Weighted Anderson clusters for the spin-1 Heisenberg sawtooth chain with biquadratic exchange

Each cell n ∈ ℤ has spins aₙ and bₙ of length 1 (ħ = 1), and

H = Σₙ [aₙ·bₙ + bₙ·aₙ₊₁ + aₙ·aₙ₊₁ − (aₙ·bₙ)² − (bₙ·aₙ₊₁)² − (aₙ·aₙ₊₁)²].

Bound the ground-state energy per cell, e, by sharing each coupling among its copies in a finite cluster, equally and then optimally.

Gaps come from the printed, rounded bounds.

If the translates of K add up to H, then e is at least K's lowest level. All bounds are verified and rounded outwards. On the consecutive sites a₁, b₁, a₂, equal shares give

K = a₁·b₁ + b₁·a₂ + a₁·a₂ − (a₁·b₁)² − (b₁·a₂)² − (a₁·a₂)².

For total spin 1, with a₁ + b₁ of length 0, 1 or 2, the matrix is [[−26/3, 0, −2√5/3], [0, −7, 0], [−2√5/3, 0, −25/3]]. The sectors of K begin at −6 for total spin 0 (1 multiplet), −10 for 1 (3), −3 for 2 (2) and 0 for 3 (1). So e ≥ −10.

On the consecutive sites a₁, b₁, a₂, b₂, a₃ (written a₁…a₃), equal shares give

K = (1/2) (a₁·b₁ + a₂·b₂ + b₁·a₂ + b₂·a₃ + a₁·a₂ + a₂·a₃) − (1/2) [(a₁·b₁)² + (a₂·b₂)² + (b₁·a₂)² + (b₂·a₃)² + (a₁·a₂)² + (a₂·a₃)²].

The lowest sectors of K begin at −7.618 for total spin 0 (6 multiplets), −9.701 for 1 (15), −7.418 for 2 (15) and −7.399 for 3 (10). The lowest is a root of 2λ⁴ + 49λ³ + 419λ² + 1451λ + 1666. So e ≥ −9.701.

The lowest multiplet has ⟨a₁·b₁⟩ = −1.24 and ⟨a₂·b₂⟩ = −0.37; ⟨b₁·a₂⟩ = −0.37 and ⟨b₂·a₃⟩ = −1.24; ⟨(a₁·b₁)²⟩ = 3.24 and ⟨(a₂·b₂)²⟩ = 2.24; ⟨(b₁·a₂)²⟩ = 2.24 and ⟨(b₂·a₃)²⟩ = 3.24. To first order, moving part of a positive coupling to a copy with a higher mean, or of a negative coupling to a copy with a lower mean, raises the level, though the joint optimum need not follow this for every copy. Optimizing and rounding gives

K = 0.75 a₁·b₁ + 0.25 a₂·b₂ + 0.25 b₁·a₂ + 0.75 b₂·a₃ + 0.5 a₁·a₂ + 0.5 a₂·a₃ − (a₂·b₂)² − (b₁·a₂)² − 0.5 (a₁·a₂)² − 0.5 (a₂·a₃)².

The lowest sectors of K begin at −8.533 for total spin 0, −9.4011 for 1, −8.395 for 2 and −7.883 for 3. So e ≥ −9.402. This cluster's −9.397 in the table below uses the shares before rounding.

Matrix-product states of bond dimension χ give e ≤ −7.825 (χ = 2), −9.010 (χ = 4), −9.056 (χ = 8), −9.093 (χ = 16), −9.101 (χ = 32) and −9.102 (χ = 48). For 8 of the 13 clusters tried, picked by their results, the table has the lower bound with equal shares, that level's total spin, and the bound with optimized shares. A gap is the distance to −9.102 as a fraction of that bound's depth below the infinite-temperature energy of −4.

cluster | spins | states | equal shares | total spin | gap | optimized | gap | time
a₁b₁a₂ | 3 | 27 | −10 | 1 | 18% | −10 | 18% | 0.01 s
a₁…b₂ | 4 | 81 | −10.090 | 2 | 19% | −10 | 18% | 0.02 s
a₁…a₃ | 5 | 243 | −9.701 | 1 | 12% | −9.397 | 5.8% | 0.08 s
a₁…b₃ | 6 | 729 | −9.763 | 0 | 13% | −9.357 | 5.0% | 0.2 s
b₁…b₄ | 7 | 2187 | −9.838 | 1 | 14% | −9.243 | 2.8% | 0.6 s
a₁…b₄ | 8 | 6561 | −9.575 | 0 | 9.3% | −9.239 | 2.7% | 3 s
a₁…a₅ | 9 | 19683 | −9.465 | 1 | 7.1% | −9.197 | 1.9% | 4 s
b₁…b₅ | 9 | 19683 | −9.650 | 1 | 11% | −9.192 | 1.8% | 4 s

So −9.192 ≤ e ≤ −9.102. The lower bound comes from the row b₁…b₅, whose shares are listed below. Optimized, a₁…a₃ already beats the −9.465 of nine spins with equal shares. On b₁…b₄ optimizing gains 0.595. With the rest kept equal, reweighting aₙ·bₙ, bₙ·aₙ₊₁ and aₙ·aₙ₊₁ alone recovers 84% of the unrounded gain; (aₙ·bₙ)², (bₙ·aₙ₊₁)² and (aₙ·aₙ₊₁)² alone, 58% (separate gains need not add up).

On b₁…b₅, the rounded shares below, listed from left to right, prove e ≥ −9.192. At the optimum, some state of the lowest level gives all copies of a term one mean. The means are uncertified.

term | copies' means at equal shares | new shares | common mean at the optimum | trial state
aₙ·bₙ | −0.34, −0.67, −1.03, −1.66 | 0.62, 0.39, 0.28, −0.29 | −0.873 | −1.247
bₙ·aₙ₊₁ | −1.66, −1.03, −0.67, −0.34 | −0.29, 0.28, 0.39, 0.62 | −0.873 | −0.499
aₙ·aₙ₊₁ | −0.38, −0.41, −0.38 | 0.32, 0.36, 0.32 | −0.126 | −0.121
(aₙ·bₙ)² | 2.02, 2.45, 2.85, 3.54 | 0.13, −0.39, −0.37, −0.37 | 2.724 | 3.165
(bₙ·aₙ₊₁)² | 3.54, 2.85, 2.45, 2.02 | −0.37, −0.37, −0.39, 0.13 | 2.724 | 2.243
(aₙ·aₙ₊₁)² | 1.96, 2.03, 1.96 | −0.3, −0.4, −0.3 | 1.872 | 1.828

Periodic rings have the uncertified energies per cell −9.3530 for 3 cells (below [−9.192, −9.102]), −9.2358 for 4 (below) and −9.1844 for 5 (inside).